Low levels of the field of an exponential charge, bounded by tangent power laws

In the continuum in three dimensions, H = −½∇² + V(r) in atomic units, with V(r) = −1/r + (1/r + 3)e^(−6r). A level (n,ℓ) has n radial nodes and angular momentum ℓ. Bound (0,0), (0,1), (1,0), (0,2), (2,0) and (3,0), with errors relative to each level's binding energy.

Bounds are rounded outwards (lower ones down, upper ones up). Errors and gaps come from the printed numbers.

Here V′ = 1/r² + (−1/r² − 6/r − 18)e^(−6r) is positive, and V″ = 2(1 + 6r + 18r² + 54r³)e^(−6r)/r³ − 2/r³. If V is a convex function of h(r), each tangent c + a h lies below V and bounds every level from below, by min–max. Concavity gives upper bounds. Any contact radius t is valid. The tables round the best t, and give the tangent's a and c, the level in the potential a h, and the bound that results. Errors are measured from the middle of the node count's intervals, in the last table.

For h = −1/r, rV″ + 2V′ = 108r e^(−6r) is positive, so V is convex in h. Then a = 1 + (−1 − 6t − 18t²)e^(−6t) and c = (−3 − 18t)e^(−6t). The Coulomb levels give E ≥ c − 0.5a²/N², with N = n + ℓ + 1. This is best where t³V′ = t − t(1 + 6t + 18t²)e^(−6t) equals N².
level | N | t | a | c | level of a h | lower | error
(0,0) | 1 | 1.05 | 0.9502 | −0.0402 | −0.4514 | −0.492 | 17%
(0,1) | 2 | 4 | 1.00000 | −3×10⁻⁹ | −0.125000 | −0.12501 | 0.22%
(1,0) | 2 | 4 | 1.000 | −3×10⁻⁹ | −0.1250 | −0.126 | 9.8%
(0,2) | 3 | 9 | 1.0000000 | −6×10⁻²² | −0.055555556 | −0.05555556 | 0.00075%
(2,0) | 3 | 9 | 1.000 | −6×10⁻²² | −0.05556 | −0.0556 | 5.9%
(3,0) | 4 | 16 | 1.000 | −6×10⁻⁴⁰ | −0.03125 | −0.0313 | 4.5%

For h = r², rV″ − V′ = (3/r² + 18/r + 54 + 108r)e^(−6r) − 3/r² is negative, so V is concave in h. Then a = 0.5/t³ − 0.5(1 + 6t + 18t²)e^(−6t)/t³ and c = (1.5/t + 6 + 9t)e^(−6t) − 1.5/t. The oscillator gives E ≤ c + M√(0.5a), with M = 4n + 2ℓ + 3. This is best where t³V′ = t − t(1 + 6t + 18t²)e^(−6t) equals 0.25M².
level | M | t | a | c | level of a h | upper | error
(0,0) | 3 | 2.3 | 0.04109 | −0.6521 | 0.4300 | −0.222 | 47%
(0,1) | 5 | 6.3 | 0.00199962 | −0.238095 | 0.158099 | −0.079 | 37%
(1,0) | 7 | 12.2 | 0.0002754 | −0.1230 | 0.0821 | −0.040 | 65%
(0,2) | 7 | 12.2 | 0.0002754 | −0.12295 | 0.08214 | −0.0408 | 27%
(2,0) | 11 | 30 | 0.00001852 | −0.05000 | 0.03347 | −0.0165 | 69%
(3,0) | 15 | 56 | 2.847×10⁻⁶ | −0.02679 | 0.01790 | −0.0088 | 71%

A validated node count gives the true levels. They are shown with the gap between the best bounds above and the uncertified mean radius:
level | E between | envelope gap | ⟨r⟩
(0,0) | −0.4217 and −0.4216 | 64% | 1.77
(0,1) | −0.124731 and −0.124730 | 37% | 5.02
(1,0) | −0.11481 and −0.11480 | 75% | 6.53
(0,2) | −0.05555515 and −0.05555514 | 27% | 10.5
(2,0) | −0.05249 and −0.05248 | 74% | 14.3
(3,0) | −0.02995 and −0.02994 | 75% | 25.0

Of the five steps between these levels in order of energy, the envelopes prove (0,0) < (0,1). Convexity in −1/r itself (Baumgartner–Grosse–Martin) puts (1,0) above (0,1), in fact by 0.0099. Concavity in r² puts (1,0) below (0,2), in fact by 0.059.